Stability against breakup of charges (−3, −1, +6, −2) of masses (10, 3, 1.5, 1)

Four point charges move in continuous three-dimensional space, with H = Σ pᵢ²/2mᵢ + Σᵢ<ⱼ qᵢqⱼ/rᵢⱼ and ħ = 1. Particles 1 to 4 have charges −3, −1, +6, −2 and masses 10, 3, 1.5, 1. E is the bottom of the spectrum, at zero total momentum. Labels such as 13 name groups of particles. Is there a bound state, and by how much?

All bounds are rounded outwards (lower ones down, upper ones up). Percentages come from the printed numbers and, except the first trial function's, are rounded down.

By the HVZ theorem the continuum starts at the lowest breakup into two fragments. A trial energy proves binding only against lower bounds on those. A fragment with no attraction counts as 0, and a pair with attraction −g/r and ν = 1/mᵢ + 1/mⱼ has −g²/(2ν). Triples are bounded below by a verified local energy (Barta) or by their pairs. Upper bounds come from Gaussians or from their own breakups. Rounded outwards:
13: g = 18, ν = 23/30, energy [−211.305, −211.304]
23: g = 6, ν = 1, energy −18
34: g = 12, ν = 5/3, energy −43.2
123: [−221.133, −220.689], at least 4.4% below its pair 13
134: [−227.456, −227.014], at least 7.4% below its pair 13
234: [−55.296, −55.199], at least 27% below its pair 34

The breakups are:
fragments | their charges | energy
134 + 2 | +1, −1 | [−227.456, −227.014]
123 + 4 | +2, −2 | [−221.133, −220.689]
13 + 24 | +3, −3 | [−211.305, −211.304]
234 + 1 | +3, −3 | [−55.296, −55.199]
12 + 34 | −4, +4 | −43.2
14 + 23 | −5, +5 | −18
124 + 3 | −6, +6 | 0
The lowest is 134 + 2. If the lowest breakup has oppositely charged fragments, their 1/r tail binds them. Here every breakup is of that type. So the system is bound whatever a trial function gives.

A first trial function is exp(−Σ aᵢⱼrᵢⱼ²), with a₁₃ = 160, a₂₃ = 0.53, a₃₄ = 3.8 and the rest zero. Its kinetic energy is (3/2)Σaν ≈ (3/2)(160 × 23/30 + 0.53 × 1 + 3.8 × 5/3) ≈ 194.3. Each ⟨1/r⟩ is √(8/(πΩ)), where Ω is the pair's resistance in a network of conductances aᵢⱼ: Ω₁₂ = 1.893, Ω₁₃ = 0.006250, Ω₁₄ = 0.2694, Ω₂₃ = 1.887, Ω₂₄ = 2.150, Ω₃₄ = 0.2632. The potential energy is 3 × 1.160 − 18 × 20.19 + 6 × 3.074 − 6 × 1.162 + 2 × 1.088 − 12 × 3.110 ≈ −383.6. The total, about −189.3, is 17% short of −227.456.

Sums of such Gaussians, with every aᵢⱼ locally optimized as a random search adds terms, under a growing cap on their widths, give in ball arithmetic the upper bounds U. Margins are relative, and rounded down.
Gaussians | U | margin below −227.456 | below −227.014 (no proof) | seconds
1 | −194.6 | −14.5% | −14.3% | 0.03
3 | −225.2 | −0.992% | −0.800% | 0.09
8 | −228.5 | 0.458% | 0.654% | 0.3
20 | −229.716 | 0.993% | 1.19% | 1
60 | −230.047 | 1.13% | 1.33% | 2.4
200 | −230.075 | 1.15% | 1.34% | 8.9

U first passes −227.456 with eight Gaussians. The system is bound, by at least 2.61. A separate splitting of H into triples gives E ≥ −231.67, so the binding energy is at most 4.66.

In the last trial state (⟨1/r⟩ is rounded so as to raise the energy, and ⟨r⟩ is uncertified):
pairs | qᵢqⱼ | ⟨1/r⟩ | ⟨r⟩ | ⟨r⟩ of the pair alone
12 | +3 | 4.7913 | 0.314 | –
13 | −18 | 23.520 | 0.0637 | 0.0639
14 | +6 | 4.4150 | 0.335 | –
23 | −6 | 4.8129 | 0.318 | 0.250
24 | +2 | 2.7701 | 0.481 | –
34 | −12 | 4.5252 | 0.337 | 0.208